The curvature of the energy in N for hard-core bosons on a graph of five sites and six bonds

The bonds ⟨ij⟩ are 1–2, 1–3, 2–3, 2–4, 3–4, 4–5. N bosons, at most one to a site, have H = Σ [V nᵢnⱼ − t(bᵢ†bⱼ + bⱼ†bᵢ)]. With E(N) the lowest eigenvalue, is G = E(N + 1) + E(N − 1) − 2E(N) positive?
  (a) N = 2; t = 1; V = −4
  (b) N = 2; t = 2; V = −1

Bounds are rounded outwards (lower ones down, upper ones up). Percentages come from the rounded numbers as printed.

(a) Take N = 1. No off-diagonal element is positive, so by Perron–Frobenius some ground state is nonnegative and has every symmetry. Up to the site permutation (2 3), the amplitudes (with their weights) are ψ₁ on 10000 (1), ψ₂ on 01000 (2), ψ₃ on 00010 (1), ψ₄ on 00001 (1). The weight w counts the configurations that share an amplitude. H is symmetric for the squared norm Σ wψ², and ⟨H⟩ = Σ wψ(Hψ)/Σ wψ². On the amplitudes, H acts as
  (Hψ)₁ = −2ψ₂
  (Hψ)₂ = −ψ₁ − ψ₂ − ψ₃
  (Hψ)₃ = −2ψ₂ − ψ₄
  (Hψ)₄ = −ψ₃
For any positive ψ, the lowest level is a weighted average of the entry-by-entry ratios Hψ/ψ, as the overlap of ψ with that nonnegative ground state shows. So the least ratio is a lower bound (Barta), while ⟨H⟩ is an upper bound. ψ = (28, 37, 33, 13) gives Hψ = (−74, −98, −87, −33), with ratios of about −2.64, −2.65, −2.64, −2.54. The least gives E(1) ≥ −98/37 ≥ −2.6487, and ⟨H⟩ = (−2072 − 7252 − 2871 − 429)/(784 + 2738 + 1089 + 169) = −3156/1195 ≤ −2.6410.

Take N = 2. The amplitudes (with their weights) are ψ₁ on 11000 (2), ψ₂ on 10010 (1), ψ₃ on 10001 (1), ψ₄ on 01100 (1), ψ₅ on 01010 (2), ψ₆ on 01001 (2), ψ₇ on 00011 (1). Now
  (Hψ)₁ = −5ψ₁ − ψ₂ − ψ₄
  (Hψ)₂ = −2ψ₁ − ψ₃ − 2ψ₅
  (Hψ)₃ = −ψ₂ − 2ψ₆
  (Hψ)₄ = −2ψ₁ − 4ψ₄ − 2ψ₅
  (Hψ)₅ = −ψ₂ − ψ₄ − 5ψ₅ − ψ₆
  (Hψ)₆ = −ψ₃ − ψ₅ − ψ₆ − ψ₇
  (Hψ)₇ = −2ψ₆ − 4ψ₇
ψ = (25, 16, 4, 35, 28, 6, 4) gives Hψ = (−176, −110, −28, −246, −197, −42, −28), with ratios of about −7.04, −6.875, −7, −7.03, −7.04, −7, −7. The least gives E(2) ≥ −7.04, and ⟨H⟩ = (−8800 − 1760 − 112 − 8610 − 11032 − 504 − 112)/(1250 + 256 + 16 + 1225 + 1568 + 72 + 16) ≤ −7.0247.

Take N = 3. The amplitudes (with their weights) are ψ₁ on 11100 (1), ψ₂ on 11010 (2), ψ₃ on 11001 (2), ψ₄ on 10011 (1), ψ₅ on 01110 (1), ψ₆ on 01101 (1), ψ₇ on 01011 (2). Now
  (Hψ)₁ = −12ψ₁ − 2ψ₂
  (Hψ)₂ = −ψ₁ − 9ψ₂ − ψ₃ − ψ₅
  (Hψ)₃ = −ψ₂ − 5ψ₃ − ψ₄ − ψ₆
  (Hψ)₄ = −2ψ₃ − 4ψ₄ − 2ψ₇
  (Hψ)₅ = −2ψ₂ − 12ψ₅ − ψ₆
  (Hψ)₆ = −2ψ₃ − ψ₅ − 4ψ₆ − 2ψ₇
  (Hψ)₇ = −ψ₄ − ψ₆ − 9ψ₇
ψ = (18, 10, 2, 1, 21, 3, 1) gives Hψ = (−236, −131, −24, −10, −275, −39, −13), with ratios of about −13.11, −13.1, −12, −10, −13.10, −13, −13. The least gives E(3) ≥ −118/9 ≥ −13.1112, and ⟨H⟩ = (−4248 − 2620 − 96 − 10 − 5775 − 117 − 26)/(324 + 200 + 8 + 1 + 441 + 9 + 2) ≤ −13.0883.

Hence G ≥ −13.1112 − 2.6487 − 2·(−7.0247) = −1.7105 and G ≤ −13.0883 − 2.641 − 2·(−7.04) = −1.6493, a range of 3.6% of the uncertified numerical value −1.683. So G < 0, and N = 2 minimizes E − μN at no chemical potential μ.

(b) Take N = 1. Up to the site permutation (2 3), the amplitudes (with their weights) are ψ₁ on 10000 (1), ψ₂ on 01000 (2), ψ₃ on 00010 (1), ψ₄ on 00001 (1). Now
  (Hψ)₁ = −4ψ₂
  (Hψ)₂ = −2ψ₁ − 2ψ₂ − 2ψ₃
  (Hψ)₃ = −4ψ₂ − 2ψ₄
  (Hψ)₄ = −2ψ₃
ψ = (28, 37, 33, 13) gives Hψ = (−148, −196, −174, −66), with ratios of about −5.29, −5.30, −5.27, −5.08. The least gives E(1) ≥ −196/37 ≥ −5.2973, and ⟨H⟩ = (−4144 − 14504 − 5742 − 858)/(784 + 2738 + 1089 + 169) = −6312/1195 ≤ −5.2820.

Take N = 2. The amplitudes (with their weights) are ψ₁ on 11000 (2), ψ₂ on 10010 (1), ψ₃ on 10001 (1), ψ₄ on 01100 (1), ψ₅ on 01010 (2), ψ₆ on 01001 (2), ψ₇ on 00011 (1). Now
  (Hψ)₁ = −3ψ₁ − 2ψ₂ − 2ψ₄
  (Hψ)₂ = −4ψ₁ − 2ψ₃ − 4ψ₅
  (Hψ)₃ = −2ψ₂ − 4ψ₆
  (Hψ)₄ = −4ψ₁ − ψ₄ − 4ψ₅
  (Hψ)₅ = −2ψ₂ − 2ψ₄ − 3ψ₅ − 2ψ₆
  (Hψ)₆ = −2ψ₃ − 2ψ₅ − 2ψ₆ − 2ψ₇
  (Hψ)₇ = −4ψ₆ − ψ₇
ψ = (28, 37, 21, 36, 37, 23, 13) gives Hψ = (−230, −302, −166, −296, −303, −188, −105), with ratios of about −8.21, −8.16, −7.90, −8.22, −8.19, −8.17, −8.08. The least gives E(2) ≥ −74/9 ≥ −8.2223, and ⟨H⟩ = (−12880 − 11174 − 3486 − 10656 − 22422 − 8648 − 1365)/(1568 + 1369 + 441 + 1296 + 2738 + 1058 + 169) ≤ −8.1758.

Take N = 3. The amplitudes (with their weights) are ψ₁ on 11100 (1), ψ₂ on 11010 (2), ψ₃ on 11001 (2), ψ₄ on 10011 (1), ψ₅ on 01110 (1), ψ₆ on 01101 (1), ψ₇ on 01011 (2). Now
  (Hψ)₁ = −3ψ₁ − 4ψ₂
  (Hψ)₂ = −2ψ₁ − 4ψ₂ − 2ψ₃ − 2ψ₅
  (Hψ)₃ = −2ψ₂ − 3ψ₃ − 2ψ₄ − 2ψ₆
  (Hψ)₄ = −4ψ₃ − ψ₄ − 4ψ₇
  (Hψ)₅ = −4ψ₂ − 3ψ₅ − 2ψ₆
  (Hψ)₆ = −4ψ₃ − 2ψ₅ − ψ₆ − 4ψ₇
  (Hψ)₇ = −2ψ₄ − 2ψ₆ − 4ψ₇
ψ = (24, 37, 35, 31, 37, 40, 28) gives Hψ = (−220, −340, −321, −283, −339, −366, −254), with ratios of about −9.17, −9.19, −9.17, −9.13, −9.16, −9.15, −9.07. The least gives E(3) ≥ −340/37 ≥ −9.1892, and ⟨H⟩ = (−5280 − 25160 − 22470 − 8773 − 12543 − 14640 − 14224)/(576 + 2738 + 2450 + 961 + 1369 + 1600 + 1568) ≤ −9.1537.

Hence G ≥ −9.1892 − 5.2973 − 2·(−8.1758) = 1.8651 and G ≤ −9.1537 − 5.282 − 2·(−8.2223) = 2.0089, a range of 7.5% of the numerical value 1.917. So G > 0, and at any chemical potential μ strictly between −2.8785 and −1.0134, E − μN is lower at N = 2 than at 1 or 3.